Is the CCSD density matrix that of any state? Isocyanic acid (HNCO) with C–N at 2.4 Å, (8e, 7o)

The model geometry is planar Cs, with these bond lengths in Å: C–N 1.21; C–O 1.16; N–H 0.99. Angles: N–C–O 180°, H–N–C 133°. From there C–N is set to 2.4 Å, the pieces moving rigidly. H is the Coulomb Hamiltonian of 8 electrons in the 7 natural orbitals of a ¹A′ CASSCF/STO-3G solution, with 7 inner orbitals (7 a′) kept full. This finite model is defined by its integrals in double precision, and its lower bounds say nothing about the continuum.

Orbitals (Cs labels; main atomic weights):
1 (a′): on C; C 2s 70%, C 2p 25%
2 (a″): π(C–O); O 2p 71%, C 2p 29%
3 (a′): in-plane π(C–O); O 2p 71%, C 2p 29%
4 (a″): N 2pπ
5 (a′): N 2p
6 (a″): π*(C–O); C 2p 71%, O 2p 29%
7 (a′): in-plane π*(C–O); C 2p 71%, O 2p 29%

The determinant Φ with occupations |2222000⟩ lies at −165.3427 hartree. E is H's lowest singlet eigenvalue, in millihartree (mEh) from there, and −E will be called the correlation energy. Which positivity conditions do the CCSD moments break, and does that take the CCSD energy below E?

Energy bounds are rounded outwards (lower ones down, upper ones up), and the Hartree–Fock, MP2, CCSD and CCSD(T) energies towards E. The bounds' gaps, and the percentages that follow, come from the printed numbers.

⟨H⟩ is linear in the one- and two-electron density matrices (the moments), so its minimum under conditions that every state obeys is a lower bound, here certified in interval arithmetic. The minimizing moments are called the optimum. With annihilators a, occupations n = a†a and their total N, ⟨B†B⟩ ≥ 0 for any linear combination B of monomials aa (D), a†a† (Q) or a†a (G). For aaa (T1) or a†aa (T2), the three-electron terms cancel in ⟨B†B + BB†⟩ ≥ 0. The moments are spin-invariant, and obey the sum rules ⟨X(N − 8)⟩ = ⟨XS_z⟩ = 0 for X = 1 or a†a.

Full CI (254 ¹A′ functions) gives a state Ψ with the leading weights |2222000⟩ 0.582, |2220200⟩ 0.341, |2112011⟩ 0.016, |2202002⟩ 0.010, |2022020⟩ 0.0099, |2110211⟩ 0.0094. Another singlet lies only about 1.5 mEh higher, so an optimum may resemble a mixture of states more than Ψ. Ψ proves E ≤ −134.324 and is numerically exact, so a lower bound's gap to that is its own slack. MP2, CCSD (iterated from the CISD amplitudes) and CCSD(T) are floating-point values for the same H, on the restricted Hartree–Fock solution that Φ relaxes to. Its HOMO–LUMO gap is 0.56 hartree. In mEh from Φ, it lies at −0.732, MP2 at −85.351, CCSD at −126.635 and CCSD(T) at −132.900.

The CCSD moments are symmetrized matrix elements between its left (Λ) and right states. They obey the sum rules and give its energy, but since the two states differ, squares need not be positive. Like the optima, they are uncertified. In this selection, n with no arrow counts both spins, and S is an orbital's spin.
rounded mean of | Ψ | CCSD | DQG+T1+T2 | DQG
n₁ | 1.968 | 1.974 | 1.965 | 1.911
n₂ | 1.936 | 1.948 | 1.932 | 1.916
n₃ | 1.936 | 1.948 | 1.931 | 1.915
n₄ | 1.261 | 1.272 | 1.260 | 1.244
n₅ | 0.740 | 0.728 | 0.740 | 0.763
n₆ | 0.080 | 0.064 | 0.086 | 0.126
n₇ | 0.080 | 0.065 | 0.086 | 0.125
a†₅↑a†₅↓a₄↓a₄↑ | −0.482 | −0.481 | −0.472 | −0.403
a†₇↑a†₇↓a₃↓a₃↑ | −0.123 | −0.121 | −0.125 | −0.141
a†₆↑a†₆↓a₂↓a₂↑ | −0.123 | −0.120 | −0.125 | −0.140
S₃·S₇ | −0.019 | −0.014 | −0.018 | −0.010
S₂·S₃ | −0.006 | −0.006 | −0.006 | −0.018

An eigenvalue is the least value of a condition's mean square over B with coefficients of norm 1. For the CCSD moments:
condition | eigenvalue | its operator B
D | −0.00018 | 0.58 a₇↓a₅↑ − 0.58 a₇↑a₅↓ + 0.33 a₅↓a₅↑ + 0.31 a₇↓a₇↑ + 0.25 a₄↓a₄↑ + …
Q | −0.00022 | 0.81 a†₂↑a†₂↓ − 0.36 a†₃↑a†₃↓ − 0.31 a†₂↑a†₄↓ + 0.31 a†₂↓a†₄↑ + 0.10 a†₆↑a†₆↓ + …
G | −0.00040 | 0.68 a†₁↑a₆↓ + 0.46 a†₄↑a₅↓ − 0.34 a†₅↑a₄↓ − 0.34 a†₂↑a₅↓ + 0.29 a†₄↑a₇↓ + …
T1 | −0.00023 | 0.74 a₇↑a₆↓a₁↑ − 0.59 a₇↓a₆↑a₁↑ + 0.16 a₇↑a₅↓a₂↑ − 0.15 a₆↑a₅↓a₃↑ − 0.15 a₇↑a₆↑a₁↓ + …
T2 | −0.014 | 0.59 a†₄↓a₅↓a₅↑ − 0.45 n₅↑a₄↑ − 0.45 n₅↓a₄↑ + 0.35 n₄↓a₄↑ − 0.18 n₆↑a₄↑ + …

CCSD violates D, for example on orbitals 5 [N 2p] and 7 [in-plane π*(C–O)]. For B = a₇↑a₅↑, B†B = n₅↑n₇↑ has the mean 0.01465 in Ψ, but −0.00010 in CCSD.

CCSD violates Q, for example on orbitals 2 [π(C–O)] and 4 [N 2pπ]. For B = a†₂↑a†₄↑, B†B = (1−n₂↑)(1−n₄↑) = 1 − n₂↑ − n₄↑ + n₂↑n₄↑ has the mean 0.01163 in Ψ, but −0.00012 in CCSD.

CCSD violates G, for example on orbitals 4 [N 2pπ] and 6 [π*(C–O)]. For B = a†₄↑a₆↓, B†B = (1−n₄↑)n₆↓ = n₆↓ − n₄↑n₆↓ has the mean 0.01475 in Ψ, but −0.00011 in CCSD.

CCSD violates T1, for example on orbitals 1 [on C], 2 [π(C–O)], 3 [in-plane π(C–O)], 5 [N 2p], 6 [π*(C–O)] and 7 [in-plane π*(C–O)]. Take B₁ = a₃↓a₂↑a₁↑, B₂ = a₃↑a₂↓a₁↑, B₃ = a₆↓a₅↑a₃↑ and B₄ = a₇↑a₆↓a₁↑, with {B₁†, B₃} = 0 (braces are anticommutators).
rounded mean of | Ψ | CCSD
{B₁†, B₁} = n₁↑n₂↑n₃↓ + (1−n₁↑)(1−n₂↑)(1−n₃↓) = 1 − n₁↑ − n₂↑ − n₃↓ + n₁↑n₂↑ + n₁↑n₃↓ + n₂↑n₃↓ | 0.93179 | 0.94269
{B₂†, B₂} = n₁↑n₂↓n₃↑ + (1−n₁↑)(1−n₂↓)(1−n₃↑) | 0.93176 | 0.94268
{B₃†, B₃} = n₃↑n₅↑n₆↓ + (1−n₃↑)(1−n₅↑)(1−n₆↓) | 0.02471 | 0.01929
{B₄†, B₄} = n₁↑n₆↓n₇↑ + (1−n₁↑)(1−n₆↓)(1−n₇↑) | 0.01045 | 0.00749
{B₁†, B₂} = [n₁↑ + (1−n₁↑)]a†₂↑a†₃↓a₃↑a₂↓ = a†₂↑a†₃↓a₃↑a₂↓ | −0.00407 | −0.00419
{B₁†, B₄} = [n₁↑ + (1−n₁↑)]a†₂↑a†₃↓a₇↑a₆↓ = a†₂↑a†₃↓a₇↑a₆↓ | −0.02227 | −0.02507
{B₂†, B₃} = [n₃↑ + (1−n₃↑)]a†₁↑a†₂↓a₆↓a₅↑ = a†₁↑a†₂↓a₆↓a₅↑ | −0.00628 | −0.00600
{B₂†, B₄} = [n₁↑ + (1−n₁↑)]a†₂↓a†₃↑a₇↑a₆↓ = a†₂↓a†₃↑a₇↑a₆↓ | 0.08661 | 0.08013
{B₃†, B₄} = −[n₆↓ + (1−n₆↓)]a†₃↑a†₅↑a₇↑a₁↑ = −a†₃↑a†₅↑a₇↑a₁↑ | −0.00137 | −0.00171
For B = B₁ − 3B₂ + 2B₃ + 35B₄, the last column gives ⟨B†B + BB†⟩ = 0.94269 + 9×0.94268 + 4×0.01929 + 1225×0.00749 + 6×0.00419 − 70×0.02507 + 12×0.00600 − 210×0.08013 − 140×0.00171 = −0.04524, against 2.37870 in Ψ.

CCSD violates T2, for example on orbitals 3 [in-plane π(C–O)], 4 [N 2pπ] and 5 [N 2p]. Take B₁ = a†₄↓a₅↓a₅↑, B₂ = n₃↑a₄↑ and B₃ = n₅↑a₄↑, with {B₁†, B₂} = 0.
rounded mean of | Ψ | CCSD
{B₁†, B₁} = (1−n₄↓)n₅↑n₅↓ + n₄↓(1−n₅↑)(1−n₅↓) = n₄↓ − n₄↓n₅↑ − n₄↓n₅↓ + n₅↑n₅↓ | 0.9986 | 0.9992
{B₂†, B₂} = n₃↑n₄↑ + n₃↑(1−n₄↑) | 0.9681 | 0.9739
{B₃†, B₃} = n₄↑n₅↑ + (1−n₄↑)n₅↑ | 0.3698 | 0.3640
{B₁†, B₃} = a†₅↑a₅↑a₄↑a†₅↑a†₅↓a₄↓ = −a†₅↑a†₅↓a₄↓a₄↑ | 0.4819 | 0.4807
{B₂†, B₃} = n₃↑n₄↑n₅↑ + n₃↑(1−n₄↑)n₅↑ = n₃↑n₅↑ | 0.3581 | 0.3641
For B = 4B₁ + 3B₂ − 8B₃, the last column gives ⟨B†B + BB†⟩ = 16×0.9992 + 9×0.9739 + 64×0.3640 − 64×0.4807 − 48×0.3641 = −0.1933, against 0.3273 in Ψ.

The lower bounds L are:
conditions | L | gap over −E | seconds
DQ | −1017.361 | 657% | 0.2
DQG | −151.548 | 13% | 0.3
DQG+T1 | −140.284 | 4.4% | 0.6
DQG+T1+T2 | −135.884 | 1.2% | 3.2
Each comes with an identity ⟨H⟩ − L = a sum of squares, which holds for any moments that obey the sum rules. Split by condition, the certificates found give, in mEh:
certificate | moments | D | Q | G | T1 | T2 | rounding | ⟨H⟩ − L
DQ | Ψ | 160.931 | 722.104 | – | – | – | 0.002 | 883.037
DQ | CCSD | 161.045 | 729.681 | – | – | – | 0.000 | 890.726
DQG | Ψ | 1.367 | 6.053 | 9.804 | – | – | 0.000 | 17.224
DQG | CCSD | 1.434 | 8.071 | 15.407 | – | – | 0.001 | 24.913
DQG+T1 | Ψ | 0.002 | 0.709 | 3.600 | 1.647 | – | 0.002 | 5.960
DQG+T1 | CCSD | 0.007 | 1.854 | 9.521 | 2.266 | – | 0.001 | 13.649
DQG+T1+T2 | Ψ | 0.004 | 0.125 | 0.810 | 0.069 | 0.551 | 0.001 | 1.560
DQG+T1+T2 | CCSD | 0.019 | 0.597 | 2.817 | 0.207 | 5.609 | 0.000 | 9.249

CCSD is at least 7.689 mEh above E (about 5.7% of −E), although no state has its moments. CCSD(T) is at least 1.424 mEh above E (about 1.1% of −E). MP2 is at least 48.973 mEh above E (about 36% of −E).